Second-order bounds on the dipole moment μ_z of peroxynitrous acid

Peroxynitrous acid, HNO₃, has the SMILES OON=O, whose order numbers its heavy atoms. The conformer taken has these (x, y, z) in Å: O1 (−0.18, −0.06, 1.33), O2 (−0.10, 0.59, 0.06), N3 (−0.23, −0.46, −0.95), O4 (−0.25, 0.04, −2.01), H on O1 (0.77, −0.11, 1.57). Ĥ is the Coulomb Hamiltonian of 8 electrons (24 more are frozen) in 8 orbitals: 13a² 14a² 15a² 16a² of Hartree–Fock (RHF) in cc-pVDZ, and the span of their 4 most occupied MP2 natural virtuals. Its rounded integrals define a finite-basis problem, not the continuum one. Energies are in Eh, with totals counted from E(RHF) = −279.413 Eh. The Fock levels are 13a −0.611 (42% on O1), 14a −0.558 (70% on O1), 15a −0.512 (62% on O2), 16a −0.456 (35% on O4), 17a 0.414 (37% on O2), 18a 0.442, 19a 0.473 (43% on O2) and 20a 1.122. Percentages are uncertified weights of orbitals on atoms and, below, of vectors in excitations i → a of the RHF determinant (only the largest are listed).

ψ is the lowest of 1764 ¹A states (in C₁), and A is the dipole moment μ_z, Σqz over all charges q, about the centre of nuclear charge (in D). Operators are projected on these states. Enclose ⟨A⟩ in ψ with a width quadratic in the error of the trial states φ: the normalized Møller–Plesset wavefunctions through a given order. A sharp floor under the second level may be used. Bounds are rounded outwards. Widths are taken from the printed bounds; other table entries, intermediate steps and diagnostics use unrounded values.

As exceptions, shares of the width and ratios quoted in the text come from the printed numbers. The bound s on the sine of φ's angle to ψ is rounded up.

The one-electron matrix of A has the rounded eigenvalues −7.56, −6.84, −6.37, −2.56, −0.53, 0.46, 3.38, 5.64, and the frozen electrons add 13.99. Filling the unrounded ones from either end with 4 pairs gives A₋ = −32.7 ≤ A ≤ A₊ = 32. The second ¹A level (32% 16a → 17a), rounded down, is β = 0.358. A verified Cholesky factorization of Ĥ − β plus a rank-one term proves that only ψ lies below it (this step needs the whole matrix, and is not timed below). Let E and a be the means in φ, r = (Ĥ − E)φ, σ = ‖r‖ and f = (A − a)φ. By Temple and Eckart, the sine of φ's angle to ψ is at most s = σ/√(σ² + (β − E)²).

For x ⊥ φ, subtracting [Ĥ, |x⟩⟨φ| − |φ⟩⟨x|] from A leaves ⟨A⟩ unchanged since ψ is an eigenstate (the hypervirial theorem). In φ, the mean becomes a′ = a − 2⟨r, x⟩ and the spread ρ = ‖f − Kx‖, where K is Ĥ − E projected off φ. Splitting ψ along and across φ then puts ⟨A⟩ between a′ ∓ 2sρ + s²(A∓ − a′ ∓ 2σ‖x‖), and solving Kx ≈ f removes the term linear in s.

Order 3 has E = −0.0762 and σ = 0.01611, so s = 0.01611/√(0.01611² + 0.4342²) ≈ 0.0371. It has a = 0.8229, ‖f‖ = 5.051 and ⟨r, f⟩ = 0.00482. On f, K has mean 0.73842 and root mean square 0.76672, so the best multiple is x = (0.73842/0.76672²) f = 1.26 f, with ρ = 5.051×√(1 − (0.73842/0.76672)²) ≈ 1.36. With x minimizing ρ among m vectors f, Kf, …:
m | ms | ρ | ‖x‖ | a′ | 2sρ | lower | upper
0 | – | 5.05 | 0 | 0.8229 | 0.375 | 0.40 | 1.25
1 | 17 | 1.36 | 6.35 | 0.8108 | 0.101 | 0.66 | 0.96
2 | 46 | 0.510 | 7.07 | 0.8065 | 0.0378 | 0.72 | 0.89
4 | 83 | 0.176 | 7.23 | 0.8036 | 0.0131 | 0.74 | 0.86
8 | 130 | 0.0205 | 7.28 | 0.8015 | 0.00152 | 0.753 | 0.847
16 | 200 | 0.000278 | 7.28 | 0.8014 | 2.06×10⁻⁵ | 0.755 | 0.845

At m = 8 the bounds are 0.8015 − 0.00152 − 0.00138×(33.50 + 0.23) and 0.8015 + 0.00152 + 0.00138×(31.20 + 0.23). The two terms in ρ are then 3.2% of the width, against 88% at m = 0. The last x is 17% 16a → 19a, 15% 16a → 17a and 13% 13a → 17a, and its largest contributions to a′ − a are −0.011 (16a → 19a), −0.0081 (16a → 18a) and 0.0074 (15a → 18a).

Diagonalization gives 0.80156, from which these errors are counted. Each row uses the first m within 15% of its best width, and the last column divides its width by 0.104, the distance from RHF's 0.906 to the uncertified true 0.802 (A₋ or A₊ marks a bound no better than that):
φ | dimension | σ | s | error of a | of the last a′ | width at m = 0 | m used | lower | upper | relative width
RHF | 1 | 0.372 | 0.721 | 0.10 | −0.00047 | 50 | 1 | −23 | 23 | 440
order 1 | 153 | 0.110 | 0.251 | 0.085 | −0.0019 | 9.3 | 4 | −1.6 | 3.0 | 44
order 2 | 1195 | 0.0380 | 0.0875 | 0.042 | −0.00069 | 2.3 | 4 | 0.51 | 1.09 | 5.6
order 3 | 1747 | 0.0161 | 0.0371 | 0.021 | −0.00013 | 0.85 | 8 | 0.753 | 0.847 | 0.90
order 4 | 1764 | 0.00711 | 0.0164 | 0.0079 | −2.3×10⁻⁵ | 0.36 | 8 | 0.791 | 0.811 | 0.19
order 6 | 1764 | 0.00140 | 0.00323 | 0.00095 | −5.1×10⁻⁷ | 0.067 | 16 | 0.80121 | 0.80190 | 0.0066

From order 1 to order 6, s falls 78-fold, the plain width 140-fold and the corrected one 6700-fold. The RHF value, 0.905662, is first excluded by order 3, and order 6 proves that correlation in this space lowers ⟨A⟩ by 0.10376 to 0.10446 D. ⟨A⟩ is positive, as order 2 is the first to prove. Of the uncertified shift, −0.104, changes of occupation (chiefly 13a −0.025, 16a −0.028, 17a +0.031, 18a +0.025 and 19a +0.027) supply 0.009. The other −0.113 is off-diagonal, A_pq times the density matrix, with its largest terms from 15a–18a (2×1.44×0.0362 ≈ 0.10), 16a–19a (2×1.46×(−0.0290) ≈ −0.085) and 16a–18a (2×1.12×(−0.0280) ≈ −0.063).

Changing N3–O4 from 1.17 Å (moving its two sides rigidly), with new orbitals, order 6 gives:
N3–O4 | RHF | range | s | m | ρ | a′ | lower | upper
1.00 Å | −0.55 | [−27.2, 27.9] | 0.0029 | 16 | 0.00033 | −0.63999 | −0.64022 | −0.63976
1.40 Å | 2.19 | [−29.1, 43.9] | 0.016 | 16 | 0.0041 | 2.190 | 2.182 | 2.200
1.60 Å | 3.12 | [−27.4, 45.3] | 0.14 | 4 | 0.35 | 3.1 | 2.4 | 4.0
1.90 Å | 2.79 | [−24.9, 49.9] | 0.023 | 16 | 0.0094 | 3.474 | 3.459 | 3.498

So ⟨A⟩ rises at each step up to 1.60 Å, and it has opposite signs at 1.00 Å and 1.17 Å.